Three lower bounds compared for a well between two plateaus

A particle on the line has H = −d²/dx² + V with V = −tanh³x + 4 tanh²x + (1/2) tanh x (ħ²/2m = 1). E₀ is its lowest energy. Bound E₀ by a solvable potential, by a factorization and by Temple's inequality.

Bounds are rounded outwards (lower ones down, upper ones up). Gaps, percentages and ratios of misses come from the rounded numbers as printed.

Put t = tanh x ∈ (−1, 1), so that t′ = 1 − t² and V = −t³ + 4t² + t/2, which tends to 9/2 on the left and 7/2 on the right.

The Rosen–Morse potential V₀ = 493t²/144 + 17t/360 has levels eₙ = 493/144 − (17/12 − n)² − (289/518400)/(17/12 − n)² while 17/12 − n > √85/60, and a continuum from 2431/720. Since
  V − V₀ + 13/200 = −t³ + 83t²/144 + 163t/360 + 13/200 = (t + 1/4)²(73/72 − t) + (1/16)(t + 1/15)² + 13/9600 ≥ 0
min–max gives E₀ ≥ 5099/3600 − 13/200 = 973/720.

For real W(x), integrating ‖ψ′ + Wψ‖² by parts gives H = A†A + U, with A = d/dx + W and U = V + W′ − W². As A†A ≥ 0, E₀ ≥ inf U, and a number lies under U if the difference can be written with no negative term. With W = bt² + at, U = −b²t⁴ − (2ab + 2b + 1)t³ + (−a² − a + 4)t² + (2b + 1/2)t + a, and inf U is largest near a = 1.52 and b = −0.206. For W = 38t/25 − t²/5,
  W′ = 2t³/5 − 38t²/25 − 2t/5 + 38/25 and W² = t⁴/25 − 76t³/125 + 1444t²/625
  U = −t⁴/25 + t³/125 + 106t²/625 + t/10 + 38/25
  U − 3/2 = (t + 3/10)²[(t + 1)(9/125 − t/25) + 41/500] + (59t/12500 + 307/50000) ≥ 0
so E₀ ≥ 3/2 = 1.5.

Let E₁ be the bottom of the rest of the spectrum. The Rosen–Morse potential V₀ = 40t²/9 − 5t/18 has levels eₙ = 40/9 − (5/3 − n)² − (25/1296)/(5/3 − n)² while 5/3 − n > √5/6, and a continuum from 25/6. Since
  V − V₀ + 2/3 = −t³ − 4t²/9 + 7t/9 + 2/3 = (1 − t)[(t + 13/18)² + 47/324] ≥ 0
min–max gives E₁ ≥ 2279/576 − 2/3 = 1895/576 > 13/4. If E₁ ≥ ρ, then (H − E₀)(H − ρ) ≥ 0, so a state of mean energy η < ρ and variance σ² gives Temple's bounds η − σ²/(ρ − η) ≤ E₀ ≤ η.

For ψ = φ = (sech x)^(3/2), (H − 3/2)ψ = (−t³ + t²/4 + t/2)φ. Averaging over the normalized φ², (n + 3)⟨tⁿ⁺¹⟩ = n⟨tⁿ⁻¹⟩, so ⟨t⟩ = 0, ⟨t²⟩ = 1/4, ⟨t³⟩ = 0, ⟨t⁴⟩ = 1/8, ⟨t⁵⟩ = 0 and ⟨t⁶⟩ = 5/64. Then
  (ψ, (H − 3/2)ψ) = ⟨−t³ + t²/4 + t/2⟩ = 1/16
  ‖(H − 3/2)ψ‖² = ⟨t⁶ − t⁵/2 − 15t⁴/16 + t³/4 + t²/4⟩ = 5/64 − 15/128 + 1/16 = 3/128
so η = 3/2 + 1/16 = 25/16 and σ² = 3/128 − (1/16)² = 5/256. Thus E₀ ≥ 25/16 − (5/256)/(13/4 − 25/16) = 335/216 > 1.5509.

So 1.5509 ≤ E₀ ≤ 1.5625, a gap of 0.74% of the zero-point energy (1.57). Numerically (uncertified) E₀ ≈ 1.55909. On the same scale the lower bounds 1.3513, 1.5000 and 1.5509 miss it by 13%, 3.8% and 0.52%, and the upper by 0.22%. Here Temple's inequality comes 0.05909/0.00819 ≈ 7.2 times closer than the factorization.